Testing the correlations of five spins 1

Let Cᵢⱼ = ⟨Sᵢ·Sⱼ⟩, with ħ = 1. Does any state have these values?
  (a) C₁₂ = −1, C₁₃ = 0, C₁₄ = −0.9, C₁₅ = −0.3, C₂₃ = 0, C₂₄ = 0.2, C₂₅ = −1.4, C₃₄ = −1.2, C₃₅ = −0.4, C₄₅ = −0.2
  (b) C₁₂ = −0.2, C₁₃ = −0.1, C₁₄ = −1.9, C₁₅ = −1.2, C₂₃ = −0.9, C₂₄ = −0.2, C₂₅ = −0.1, C₃₄ = 0.2, C₃₅ = −1.5, C₄₅ = 0.1
  (c) C₁₂ = −1.6, C₁₃ = −0.3, C₁₄ = −1.5, C₁₅ = 0, C₂₃ = −0.8, C₂₄ = 0.2, C₂₅ = −0.9, C₃₄ = −0.1, C₃₅ = −1.3, C₄₅ = −1.1
  (d) C₁₂ = −0.6, C₁₃ = 0, C₁₄ = −0.7, C₁₅ = −0.8, C₂₃ = −1.6, C₂₄ = −1.2, C₂₅ = −0.4, C₃₄ = 0.6, C₃₅ = 0, C₄₅ = −0.5

(a) Each lies in a pair's range, [−2, 1]. The total spin S of a group fixes Σ Sᵢ·Sⱼ over its pairs at [S(S+1) − Σ s(s+1)]/2, and two groups with largest spins a ≥ b have a scalar product of at least −b(a + 1). So sums of C have floors, which the tables test on each group of sites.

For three sites, the sum over all pairs is at least (0 − 3·2)/2, at S = 0. The sum from each site in turn to the rest, such as C₁₂ + C₁₃, is at least (−1)·3.
sites | all pairs ≥ −3 | each site with the rest ≥ −3
1 2 3 | −1 | −1, −1, 0
1 2 4 | −1.7 | −1.9, −0.8, −0.7
1 2 5 | −2.7 | −1.3, −2.4, −1.7
1 3 4 | −2.1 | −0.9, −1.2, −2.1
1 3 5 | −0.7 | −0.3, −0.4, −0.7
1 4 5 | −1.4 | −1.2, −1.1, −0.5
2 3 4 | −1 | 0.2, −1.2, −1
2 3 5 | −1.8 | −1.4, −0.4, −1.8
2 4 5 | −1.4 | −1.2, 0, −1.6
3 4 5 | −1.8 | −1.6, −1.4, −0.6

For four sites, the sum over all pairs is at least (0 − 4·2)/2, at S = 0. The sum from each site in turn to the rest, such as C₁₂ + C₁₃ + C₁₄, is at least (−1)·4. The three ways of splitting them into two pairs give sums such as C₁₃ + C₁₄ + C₂₃ + C₂₄, of at least (−2)·3.
sites | all pairs ≥ −4 | each site with the rest ≥ −4 | two against two ≥ −6
1 2 3 4 | −2.9 | −1.9, −0.8, −1.2, −1.9 | −0.7, −3.1, −2
1 2 3 5 | −3.1 | −1.3, −2.4, −0.4, −2.1 | −1.7, −1.7, −2.8
1 2 4 5 | −3.6 | −2.2, −2.2, −0.9, −1.9 | −2.4, −1.3, −3.5
1 3 4 5 | −3 | −1.2, −1.6, −2.3, −0.9 | −2.8, −1.7, −1.5
2 3 4 5 | −3 | −1.2, −1.6, −1.2, −2 | −2.8, −2.8, −0.4

For five sites, the sum over all pairs is at least (0 − 5·2)/2, at S = 0. The sum from each site in turn to the rest, such as C₁₂ + C₁₃ + C₁₄ + C₁₅, is at least (−1)·5.
sites | all pairs ≥ −5 | each site with the rest ≥ −5
1 2 3 4 5 | −5.2 | −2.2, −2.2, −1.6, −2.1, −2.3

So no state has them: C₁₂ + C₁₃ + C₁₄ + C₁₅ + C₂₃ + C₂₄ + C₂₅ + C₃₄ + C₃₅ + C₄₅ = −1 − 0.9 − 0.3 + 0.2 − 1.4 − 1.2 − 0.4 − 0.2 = −5.2 is 4.0% beyond its floor.

(b) Each lies in a pair's range, [−2, 1].

sites | all pairs ≥ −3 | each site with the rest ≥ −3
1 2 3 | −1.2 | −0.3, −1.1, −1
1 2 4 | −2.3 | −2.1, −0.4, −2.1
1 2 5 | −1.5 | −1.4, −0.3, −1.3
1 3 4 | −1.8 | −2, 0.1, −1.7
1 3 5 | −2.8 | −1.3, −1.6, −2.7
1 4 5 | −3 | −3.1, −1.8, −1.1
2 3 4 | −0.9 | −1.1, −0.7, 0
2 3 5 | −2.5 | −1, −2.4, −1.6
2 4 5 | −0.2 | −0.3, −0.1, 0
3 4 5 | −1.2 | −1.3, 0.3, −1.4

So no state has them: C₁₄ + C₁₅ = −1.9 − 1.2 = −3.1 is 3.3% beyond its floor.

(c) Each lies in a pair's range, [−2, 1].

sites | all pairs ≥ −3 | each site with the rest ≥ −3
1 2 3 | −2.7 | −1.9, −2.4, −1.1
1 2 4 | −2.9 | −3.1, −1.4, −1.3
1 2 5 | −2.5 | −1.6, −2.5, −0.9
1 3 4 | −1.9 | −1.8, −0.4, −1.6
1 3 5 | −1.6 | −0.3, −1.6, −1.3
1 4 5 | −2.6 | −1.5, −2.6, −1.1
2 3 4 | −0.7 | −0.6, −0.9, 0.1
2 3 5 | −3 | −1.7, −2.1, −2.2
2 4 5 | −1.8 | −0.7, −0.9, −2
3 4 5 | −2.5 | −1.4, −1.2, −2.4

So no state has them: C₁₂ + C₁₄ = −1.6 − 1.5 = −3.1 is 3.3% beyond its floor.

(d) Each lies in a pair's range, [−2, 1].

sites | all pairs ≥ −3 | each site with the rest ≥ −3
1 2 3 | −2.2 | −0.6, −2.2, −1.6
1 2 4 | −2.5 | −1.3, −1.8, −1.9
1 2 5 | −1.8 | −1.4, −1, −1.2
1 3 4 | −0.1 | −0.7, 0.6, −0.1
1 3 5 | −0.8 | −0.8, 0, −0.8
1 4 5 | −2 | −1.5, −1.2, −1.3
2 3 4 | −2.2 | −2.8, −1, −0.6
2 3 5 | −2 | −2, −1.6, −0.4
2 4 5 | −2.1 | −1.6, −1.7, −0.9
3 4 5 | 0.1 | 0.6, 0.1, −0.5

For four sites, the sum over all pairs is at least (0 − 4·2)/2, at S = 0. The sum from each site in turn to the rest, such as C₁₂ + C₁₃ + C₁₄, is at least (−1)·4. The three ways of splitting them into two pairs give sums such as C₁₃ + C₁₄ + C₂₃ + C₂₄, of at least (−2)·3.
sites | all pairs ≥ −4 | each site with the rest ≥ −4 | two against two ≥ −6
1 2 3 4 | −3.5 | −1.3, −3.4, −1, −1.3 | −3.5, −2.3, −1.2
1 2 3 5 | −3.4 | −1.4, −2.6, −1.6, −1.2 | −2.8, −3, −1
1 2 4 5 | −4.2 | −2.1, −2.2, −2.4, −1.7 | −3.1, −3.1, −2.2
1 3 4 5 | −1.4 | −1.5, 0.6, −0.6, −1.3 | −0.9, −0.7, −1.2
2 3 4 5 | −3.1 | −3.2, −1, −1.1, −0.9 | −1, −1.9, −3.3

So no state has them: C₁₂ + C₁₄ + C₁₅ + C₂₄ + C₂₅ + C₄₅ = −0.6 − 0.7 − 0.8 − 1.2 − 0.4 − 0.5 = −4.2 is 5.0% beyond its floor.